³⁴P in Elliott's model with Majorana exchange and pairing: Casimir bounds

³⁴P is modelled as seven protons and eleven neutrons in the sd shell, a finite basis of six oscillator orbitals, outside ¹⁶O. In MeV,
H = −0.05 Q·Q − 0.2 M − 0.4 P,
where Q = Σ √(16π/5) r²Y₂ is Elliott's quadrupole operator within the shell (oscillator length 1), M sums the exchange of positions over all pairs, and P is isovector pairing, which has the eigenvalue 6 on one fully coherent L = S = 0 pair. Bound the ground-state energy E.

After allowing for any numerical error, bounds are rounded outwards (lower ones down, upper ones up). Gaps come from the printed numbers.

E is at least the sum of the terms' separate minima, which group theory bounds. Q·Q = 4C − 3L(L + 1) ≤ 4C, with the SU(3) Casimir C = λ² + μ² + λμ + 3λ + 3μ. The orbital symmetry is a Young diagram of 18 boxes, with at most four columns (for the four spin–isospin states), the first two holding at least 11. Its greatest C comes from giving its rows to orbitals (n_z, n_x, n_y) in an extreme order, with λ = Σ(n_z − n_x) and μ = Σ(n_x − n_y). For [4 4 4 3 2 1],
4·(2,0,0) + 4·(1,1,0) + 4·(0,2,0) + 3·(1,0,1) + 2·(0,1,1) + (0,0,2) = (15, 14, 7), so (λ, μ) = (1, 7) and C = 81.
Another order gives 4·(2,0,0) + 4·(1,1,0) + 4·(1,0,1) + 3·(0,2,0) + 2·(0,1,1) + (0,0,2) = (16, 12, 8), so (λ, μ) = (4, 4) and C = 72.
M is fixed by the diagram, as pairs in a row minus pairs in a column: 22 − 34 = −12.
The six diagrams are:
diagram | quanta | (λ, μ) | C | M | −0.2 C − 0.2 M
[4 4 4 3 2 1] | (15, 14, 7) | (1, 7) | 81 | −12 | −13.8
[4 4 3 3 3 1] | 4·(2,0,0) + 4·(1,1,0) + 3·(1,0,1) + 3·(0,2,0) + 3·(0,1,1) + (0,0,2) = (15, 13, 8) | (2, 5) | 60 | −15 | −9
[4 4 4 2 2 2] | 4·(2,0,0) + 4·(1,1,0) + 4·(1,0,1) + 2·(0,2,0) + 2·(0,1,1) + 2·(0,0,2) = (16, 10, 10) | (6, 0) | 54 | −15 | −7.8
[4 4 3 3 2 2] | 4·(2,0,0) + 4·(1,1,0) + 3·(1,0,1) + 3·(0,2,0) + 2·(0,1,1) + 2·(0,0,2) = (15, 12, 9) | (3, 3) | 45 | −17 | −5.6
[4 3 3 3 3 2] | 4·(2,0,0) + 3·(1,1,0) + 3·(1,0,1) + 3·(0,2,0) + 3·(0,1,1) + 2·(0,0,2) = (14, 12, 10) | (2, 2) | 24 | −21 | −0.6
[3 3 3 3 3 3] | 3·(2,0,0) + 3·(1,1,0) + 3·(1,0,1) + 3·(0,2,0) + 3·(0,1,1) + 3·(0,0,2) = (12, 12, 12) | (0, 0) | 0 | −27 | 5.4

The SO(5) quasi-spin Casimir gives P = (18 − v)(12 − v)/8 + [t(t + 1) − T(T + 1)]/2, when v nucleons of isospin t are unpaired. For T ≥ 2, its greatest values are 21 at (v, t, T) = (0, 0, 3), 18 at (2, 1, 2), 17 at (2, 0, 2), 15 at (2, 1, 3) and 14 at (4, 2, 2). Together, E ≥ −13.8 − 0.4·21 = −22.2 MeV.

The density-matrix conditions DQG (⟨O†O⟩ ≥ 0 for O quadratic in the nucleon operators) and T1, T2 (⟨O†O + OO†⟩ ≥ 0 for cubic O), averaged over isospin with ⟨T²⟩ ≥ 6, treat the terms together. The caps Q·Q ≤ 324, M ≤ −12 and P ≤ 21 can be added to them. Gaps to the best upper bound are shares of the quadrupole energy's cap, 16.2 MeV, and the relaxations' means are uncertified.
method | bound | gap | ⟨Q·Q⟩ | ⟨M⟩ | ⟨P⟩ | time
separate minima | ≥ −22.20 | 22% | – | – | – | –
DQG | ≥ −28.51 | 61% | 418.29 | −9.00 | 23.47 | 80 ms
DQG, caps | ≥ −22.20 | 22% | 324.00 | −12.00 | 21.00 | 70 ms
DQG, T1, T2 | ≥ −25.71 | 44% | 385.66 | −9.43 | 20.77 | 0.7 s
DQG, T1, T2, caps | ≥ −22.20 | 22% | 324.00 | −12.00 | 21.00 | 0.7 s
Hartree–Fock | ≤ −16.07 | – | 277.72 | −12.03 | 11.49 | 0.3 s
diagonalization | ≤ −18.58 | – | 312.17 | −12.02 | 13.45 | 0.3 s

The DQG optimum exceeds Q·Q's cap by 94.29, M's cap by 3 and P's cap by 2.47. Adding one cap alone raises its bound to −24.01 for Q·Q, −24.28 for M and −28.07 for P. With T1 and T2, the optimum exceeds Q·Q's cap by 61.66 and M's cap by 2.57. Bounding only the mean of T² admits states of lower isospin, for which these caps needn't hold. In the best trial state, the terms fall short of their caps by 0.05·(324 − 312.17) ≈ 0.59 MeV (Q·Q), 0.2·(−12 − (−12.02)) ≈ 0.004 MeV (M) and 0.4·(21 − 13.45) ≈ 3.02 MeV (P). In all, −22.20 ≤ E ≤ −18.58 MeV. Any other diagram raises the separate minima by at least 4.8, and E is at most 3.62 above them, so the ground state has weight at least 1 − 3.62/4.8 ≥ 0.24 in [4 4 4 3 2 1].